Delsarte–Yudin bounds for 132 axes on ℝP⁷ with the long-range repulsion −r^(3/2)

N = 132 undirected axes in ℝ⁸ act as classical particles. Two at an angle θ have the distance r = sin θ. The energy E sums −r^(3/2) over all 8646 pairs, and E₀ is its minimum.

Bounds are rounded outwards (lower ones down, upper ones up). Gaps come from the printed bounds, and shares of the gap are rounded so that they add up.

With t = cos²θ, a pair has f(t) = −(1 − t)^(3/4). The zonal polynomials of ℝP⁷ are P₁ = (8t − 1)/7, P₂ = (40t² − 20t + 1)/21, P₃ = (896t³ − 840t² + 180t − 5)/231, P₄ = (3840t⁴ − 5376t³ + 2240t² − 280t + 5)/429, … By the addition theorem, each structure factor S_k = 1 + (1/66) Σ_pairs P_k(t) is a sum of squares. For h = Σ c_k P_k,
E = 8712 c₀ − 66 h(1) + Σ_pairs (f − h) + 66 Σ_(k≥1) c_k S_k,
so E₀ ≥ 8712 c₀ − 66 h(1) if h ≤ f and c₁, c₂, … ≥ 0.

Where should h touch f? The uniform moments are ⟨t^j⟩ = 1/8, 3/80, 1/64, 1/128, … If S₁ to S_m vanished, a particle's 131 partners would have Σ t^j = 132⟨t^j⟩ − 1 = 31/2, 79/20, 17/16, 1/32, … up to j = m. Rule m, the Gauss or Radau quadrature for these sums, puts w partners at each root t of a polynomial. As f's derivatives are nonnegative, its Hermite interpolant there is an h ≤ f. Each has c_k ≥ 0, and proves E₀ ≥ 66 Σ w f. The last column is the rule's own 1 + Σ w P_(m+1)(t), which no real configuration can make negative. All entries are calculated from the unrounded t and w.
m | polynomial | t (w) | f(t) | lower bound | S_(m+1)
1 | 262t − 31 | 0.118 (131) | −0.9099 | −7866.9 | −4.0
2 | t(310t − 79) | 0 (70.18), 0.255 (60.82) | −1.000, −0.8020 | −7851.267 | −0.22
3 | 320t² − 90t + 1 | 0.012 (76.82), 0.270 (54.18) | −0.9913, −0.7900 | −7851.065 | 2.3
At m = 4, the rule has a root outside (0, 1). Rule 3 has S₅ = 0.42, S₆ = 0.91, S₇ = 1.3, S₈ = 0.80, S₉ = 1.0, and nothing negative up to k = 16, so by duality those degrees add nothing.

For an explicit h of degree 3, round the nodes to 0.01, 0.01, 0.27, 0.27 (doubled where h is tangent). Calculated unrounded and shown to 7 decimals, f's divided differences are
order 0: −0.9924906, −0.9924906, −0.7897546, −0.7897546
order 1: 0.7518868, 0.7797539, 0.8113917
order 2: 0.1071812, 0.1216837
order 3: 0.0557786
h = −0.9924906 + 0.7518868(t − 0.01) + 0.1071812(t − 0.01)² + 0.0557786(t − 0.01)²(t − 0.27)
= −1.0000002 + 0.75005t + 0.0910054t² + 0.0557786t³
= −0.9019598 + 0.7091817 P₁ + 0.0752314 P₂ + 0.0143804 P₃.
Here f − h = (t − 0.01)²(t − 0.27)² f⁽⁴⁾(ξ)/24 ≥ 0, h(1) = −0.103166 and E₀ ≥ −7851.07.

The best of 90 numerical descents has, numerically, 26 kinds of site, with t from 0 to 0.585. Its verified energy gives −7851.065 ≤ E₀ ≤ −7850.935. Random positions average −7797.23, so the correlation energy (the amount that the upper bound saves) is 53.71. Relative to the correlation energy, the gap is 30% at degree 1, 0.62% at 2 and 0.24% at 3.

Of the remaining gap of 0.130, Σ (f − h) supplies 39.3% (all shares are uncertified, and from unrounded values). Here the trial's pairs are assigned to the relaxed optimum's nearest shell in t:
r | partners, relaxed | partners, trial | share of gap
0.855 | 54.2 | 57.88 | 36.4%
0.994 | 76.8 | 73.12 | 2.9%
The S_k supply 60.7%. Forbidding P_k at degree 3 adds the last column to the relative gap. A 0 means zero within the solvers' tolerance.
k | c_k | relaxed S_k | trial S_k | share of gap | loss
1 | 0.709 | 0 | 3.3×10⁻⁶ | 0.1% | 1300%
2 | 0.0752 | 0 | 0.0014 | 5.5% | 29%
3 | 0.0144 | 0 | 0.075 | 55.1% | 0.38%

No slack term can exceed the gap, so a ground state has S₁ ≤ 0.130/(66c₁) ≤ 0.0028.